Ten quantum particles joined as a tree with five leaves: bounds from springs

Ten distinguishable particles of mass 1 move in the three-dimensional continuum at zero total momentum. They are bonded along 1–2, 1–3, 2–5, 2–8, 2–10, 3–4, 5–6, 5–7, 8–9, and H = Σpᵢ²/2mᵢ + Σ_bonds v(r), with ħ = 1. Bound the ground-state energy E for v = −1/r and v = r^(3/2).

Bounds are rounded outwards (lower ones down, upper ones up), and the constants in their formulas in the safe direction. Percentages come from the printed numbers.

If the kinetic energy is at least Σap², with each p conjugate to its bond, then E is at least the sum of the lowest levels e(a) of ap² + v. The naive split divides each particle's 1/2m equally among its bonds. Any springs kr²/2 on the bonds give a split that wastes nothing: if their ground state has ⟨r²⟩ = (3/2)D on a bond, then a = kD²/2 and p = Σₗ⟨rₗ·r⟩pₗ/⟨r²⟩ (optimized Hall–Post). In the tables D, a and e are rounded down in turn, and sums count each bond of a row. For k = 1 the normal modes' z = ω² solve (z − 1)(z⁸ − 17z⁷ + 115z⁶ − 399z⁵ + 761z⁴ − 795z³ + 431z² − 109z + 10) = 0, and are 0.221, 0.330, 0.707, 1, 1.43, 2.33, 3.09, 3.51, 5.39, so Σω = ΣD ≈ 11.56.
bonds | naive a | D | a
1–2 | 1/4 + 1/8 = 3/8 | 1.211913 | 0.734366
1–3 | 1/4 + 1/4 = 1/2 | 1.285836 | 0.826687
2–5 | 1/8 + 1/6 = 7/24 | 1.174701 | 0.689961
2–8 | 1/8 + 1/4 = 3/8 | 1.225428 | 0.750836
2–10 | 1/8 + 1/2 = 5/8 | 1.300468 | 0.845608
3–4 | 1/4 + 1/2 = 3/4 | 1.357040 | 0.920778
5–6, 5–7 | 1/6 + 1/2 = 2/3 | 1.324883 | 0.877657
8–9 | 1/4 + 1/2 = 3/4 | 1.352859 | 0.915113

For v = −1/r, scaling gives e(a) = −0.25/a. The best springs obey k ∝ 1/D^(3/2), solved by iteration (0.1 s) and rounded.
bond | naive e | e at k = 1 | tuned k | D | a | e
1–2 | −0.6667 | −0.3405 | 0.91 | 1.2869 | 0.7535 | −0.3318
1–3 | −0.5000 | −0.3025 | 0.71 | 1.5229 | 0.8233 | −0.3037
2–5 | −0.8572 | −0.3624 | 1 | 1.2101 | 0.7321 | −0.3415
2–8 | −0.6667 | −0.3330 | 0.86 | 1.3367 | 0.7683 | −0.3254
2–10 | −0.4000 | −0.2957 | 0.69 | 1.5487 | 0.8274 | −0.3022
3–4 | −0.3334 | −0.2716 | 0.53 | 1.8482 | 0.9051 | −0.2763
5–6 (×2) | −0.3750 | −0.2849 | 0.62 | 1.6652 | 0.8595 | −0.2909
8–9 | −0.3334 | −0.2732 | 0.55 | 1.8002 | 0.8911 | −0.2806
Summing over bonds gives E ≥ −4.5074 (naive), −2.7487 (k = 1) and −2.7433 (tuned k). Parabolas α + 0.028 kr²/2 that touch v lie above it, so envelope theory gives Σα + (3/2)Σω ≤ −3.6574 + 14.5730 × √0.028, and E ≤ −1.2188. A Gaussian with variances sD has ⟨H⟩ ≤ 3.6433/s − 5.8246/√s, so E ≤ −2.3279 at s = 1.56. Write it as exp(−ρ²/4s). Any function of this hyperradius ρ sees at most −0.53975∇² − 29.415/ρ in 27 dimensions, the operator that reproduces those terms, so E ≤ −2.3713. On a tree, a product of two-body ground states has no cross terms, so E ≤ 9 e(1) ≤ −2.2500.
Thus −2.7433 ≤ E ≤ −2.3713. Relative to the best upper bound, the three splits fall short by 90%, 16% and 16%, and the envelope misses by 49%. Tuning the springs closes 1% of the gap left at k = 1.

For v = r^(3/2), scaling gives e(a) ≥ 2.70809 a^(3/7). The best springs obey k ∝ 1/D^(1/4), solved by iteration (0.1 s) and rounded.
bond | naive e | e at k = 1 | tuned k | D | a | e
1–2 | 1.778 | 2.372449 | 0.99 | 1.218708 | 0.735198 | 2.373601
1–3 | 2.012 | 2.495961 | 0.98 | 1.299053 | 0.826893 | 2.496227
2–5 | 1.597 | 2.309871 | 1 | 1.177238 | 0.692944 | 2.314146
2–8 | 1.778 | 2.395108 | 0.99 | 1.232789 | 0.752285 | 2.397088
2–10 | 2.214 | 2.520286 | 0.97 | 1.319248 | 0.844101 | 2.518360
3–4 | 2.393 | 2.613971 | 0.96 | 1.384277 | 0.919786 | 2.612764
5–6 (×2) | 2.276 | 2.560788 | 0.97 | 1.344412 | 0.876610 | 2.559478
8–9 | 2.393 | 2.607067 | 0.96 | 1.379606 | 0.913590 | 2.605207
Summing over bonds gives E ≥ 18.717 (naive), 22.436289 (k = 1) and 22.436349 (tuned k). Parabolas α + 1.35 kr²/2 that touch v lie above it, so envelope theory gives Σα + (3/2)Σω ≤ 3.317 + 17.128 × √1.35, and E ≤ 23.218. A Gaussian with variances sD has ⟨H⟩ ≤ 4.28192/s + 23.5523 s^(3/4), so E ≤ 22.455 at s = 0.445. Functions of its hyperradius see at most −0.634359∇² + 2.00220 ρ^(3/2) in 27 dimensions, so E ≤ 22.452. On a tree, a product of two-body ground states has no cross terms, so E ≤ 9 e(1) ≤ 24.373, as e(1) ≤ 2.7081.
Thus 22.436349 ≤ E ≤ 22.452. Relative to the best upper bound, the three splits fall short by 17%, 0.070% and 0.070%, and the envelope misses by 3.4%. Tuning the springs closes under 1% of the gap left at k = 1.